Casimir bounds for a Heisenberg magnet on a graph of ten sites and twelve bonds

Site i has spin sᵢ and spin vector Sᵢ (ħ = 1). Enclose the lowest eigenvalue E₀ of
  (a) H = 3S₁·S₂ + 3S₂·S₃ + S₂·S₄ + 2S₂·S₅ + S₂·S₆ + 3S₄·S₅ + 3S₄·S₆ + 2S₅·S₆ + 2S₅·S₇ + 2S₅·S₈ + 2S₆·S₉ + S₆·S₁₀, with all spins 1
  (b) H = 3S₁·S₂ + 3S₂·S₃ + S₂·S₄ + 2S₂·S₅ + 2S₂·S₆ + S₄·S₅ + S₄·S₆ + 2S₅·S₆ + 3S₅·S₇ + 3S₅·S₈ + 3S₆·S₉ + 3S₆·S₁₀, with spin 3/2 on sites 1, 3, 4, 7, 8, 9 and 10; 1/2 on sites 2, 5 and 6

Bounds are rounded outwards (lower ones down, upper ones up). Percentages come from the rounded numbers as printed.

(a) Giving each term its own lowest eigenvalue, E₀ ≥ −50. Larger blocks can do better, and the addition of angular momenta solves some of them.

If the spins of two groups of sites add up to p ≥ q, the scalar product of their spin vectors is at least −q(p + 1). Allowing stars (a site with some of its neighbours), write H as the sum of the left sides in
  2S₂·(S₁ + S₃) ≥ −2·1·3 = −6
  (1/2)S₂·(S₁ + S₃ + S₄) ≥ −(1/2)·1·4 = −2
  (1/2)S₂·(S₁ + S₃ + S₄ + S₅ + S₆) ≥ −(1/2)·1·6 = −3
  S₄·(S₅ + S₆) ≥ −1·3 = −3
  (1/2)S₅·(S₄ + S₇ + S₈) ≥ −2
  (3/2)S₅·(S₂ + S₄ + S₆ + S₇ + S₈) ≥ −(3/2)·1·6 = −9
  S₆·(S₄ + S₉) ≥ −3
  (1/2)S₆·(S₄ + S₉ + S₁₀) ≥ −2
  (1/2)S₆·(S₂ + S₄ + S₅ + S₉ + S₁₀) ≥ −3
The shared terms add up: 2 + 1/2 + 1/2 = 3 for S₁·S₂, S₂·S₃; 1/2 + 1/2 = 1 for S₂·S₄, S₂·S₆, S₆·S₁₀; 1/2 + 3/2 = 2 for S₂·S₅, S₅·S₇, S₅·S₈; 1 + 1/2 + 3/2 = 3 for S₄·S₅; 1 + 1 + 1/2 + 1/2 = 3 for S₄·S₆; 3/2 + 1/2 = 2 for S₅·S₆; 1 + 1/2 + 1/2 = 2 for S₆·S₉. So E₀ ≥ −33.

Over all pairs of a group with total spin S, Σ Sᵢ·Sⱼ = [S(S+1) − Σ sᵢ(sᵢ+1)]/2. Allowing fully connected groups, write H as the sum of the left sides in
  3S₂·(S₁ + S₃) ≥ −3·1·3 = −9
  S₅·(S₄ + S₇ + S₈) ≥ −1·4 = −4
  S₅·(S₂ + S₄ + S₆ + S₇ + S₈) ≥ −1·6 = −6
  S₆·(S₄ + S₉) ≥ −3
  S₆·(S₄ + S₉ + S₁₀) ≥ −4
  S₂·S₄ + S₂·S₅ + S₂·S₆ + S₄·S₅ + S₄·S₆ + S₅·S₆ ≥ (0 − 4·2)/2 = −4
Here 1 + 1 + 1 = 3 for S₄·S₅, S₄·S₆; 1 + 1 = 2 for S₅·S₇, S₅·S₈, S₂·S₅, S₅·S₆, S₆·S₉. So E₀ ≥ −30. Allowing bipartite blocks (two groups with every bond between them) gains nothing.

For an upper bound, take the state with
  S₁ + S₃ (spin 2) and S₂ coupled to spin 1 down, with scalar product −3 and ⟨S₁ᶻ⟩ = ⟨S₃ᶻ⟩ = −3/4, ⟨S₂ᶻ⟩ = 1/2
  S₄ + S₉ + S₁₀ (spin 3) and S₆ coupled to spin 2 up, with scalar product −4 and ⟨S₄ᶻ⟩ = ⟨S₉ᶻ⟩ = ⟨S₁₀ᶻ⟩ = 8/9, ⟨S₆ᶻ⟩ = −2/3
  S₇ + S₈ (spin 2) and S₅ coupled to spin 1 up, with scalar product −3 and ⟨S₅ᶻ⟩ = −1/2, ⟨S₇ᶻ⟩ = ⟨S₈ᶻ⟩ = 3/4
In a group of sites at its largest spin p, Sᵢ acts as sᵢ/p times the group's spin, and an inner bond gives sᵢsⱼ. The moments follow from a rule: if spins p and q are coupled to total spin S with Sᶻ = S, the first has the mean z component [S(S+1) + p(p+1) − q(q+1)]/(2S + 2). A bond between separate factors of the state gives ⟨Sᵢᶻ⟩⟨Sⱼᶻ⟩. This gives ⟨H⟩ = 3·(−3/2) + 3·(−3/2) + (1/2)·(8/9) + 2·(1/2)·(−1/2) + (1/2)·(−2/3) + 3·(8/9)·(−1/2) + 3·(−4/3) + 2·(−1/2)·(−2/3) + 2·(−3/2) + 2·(−3/2) + 2·(−4/3) − 4/3 = −433/18 ≤ −24.0555.

Hence −30 ≤ E₀ ≤ −24.0555, a gap of 25% of the trial energy's depth below the spectrum's mean (at 0).

(b) Term by term, E₀ ≥ −123/4.

Allowing stars, write H as the sum of the left sides in
  2S₂·(S₁ + S₃) ≥ −2·(1/2)·4 = −4
  S₂·(S₁ + S₃ + S₄ + S₅ + S₆) ≥ −(1/2)·(13/2) = −13/4
  2S₅·(S₇ + S₈) ≥ −4
  S₅·(S₂ + S₄ + S₆ + S₇ + S₈) ≥ −13/4
  2S₆·(S₉ + S₁₀) ≥ −4
  S₆·(S₂ + S₄ + S₅ + S₉ + S₁₀) ≥ −13/4
Here 2 + 1 = 3 for S₁·S₂, S₂·S₃, S₅·S₇, S₅·S₈, S₆·S₉, S₆·S₁₀; 1 + 1 = 2 for S₂·S₅, S₂·S₆, S₅·S₆. So E₀ ≥ −87/4 = −21.75. Allowing fully connected groups gains nothing. Allowing bipartite blocks gains nothing.

For an upper bound, take the state with
  S₁ + S₃ (spin 3) and S₂ coupled to spin 5/2 up, with scalar product −2 and ⟨S₁ᶻ⟩ = ⟨S₃ᶻ⟩ = 10/7, ⟨S₂ᶻ⟩ = −5/14
  S₇ + S₈ (spin 3) and S₅ coupled to spin 5/2 up, with scalar product −2 and ⟨S₅ᶻ⟩ = −5/14, ⟨S₇ᶻ⟩ = ⟨S₈ᶻ⟩ = 10/7
  S₉ + S₁₀ (spin 3) and S₆ coupled to spin 5/2 up, with scalar product −2 and ⟨S₆ᶻ⟩ = −5/14, ⟨S₉ᶻ⟩ = ⟨S₁₀ᶻ⟩ = 10/7
  S₄ᶻ = 3/2
This gives ⟨H⟩ = 3·(−1) + 3·(−1) + (−5/14)·(3/2) + 2·(−5/14)·(−5/14) + 2·(−5/14)·(−5/14) + (3/2)·(−5/14) + (3/2)·(−5/14) + 2·(−5/14)·(−5/14) + 3·(−1) + 3·(−1) + 3·(−1) + 3·(−1) = −3693/196 ≤ −18.8418.

Hence −21.75 ≤ E₀ ≤ −18.8418, a gap of 15% of the trial energy's depth below the spectrum's mean (at 0).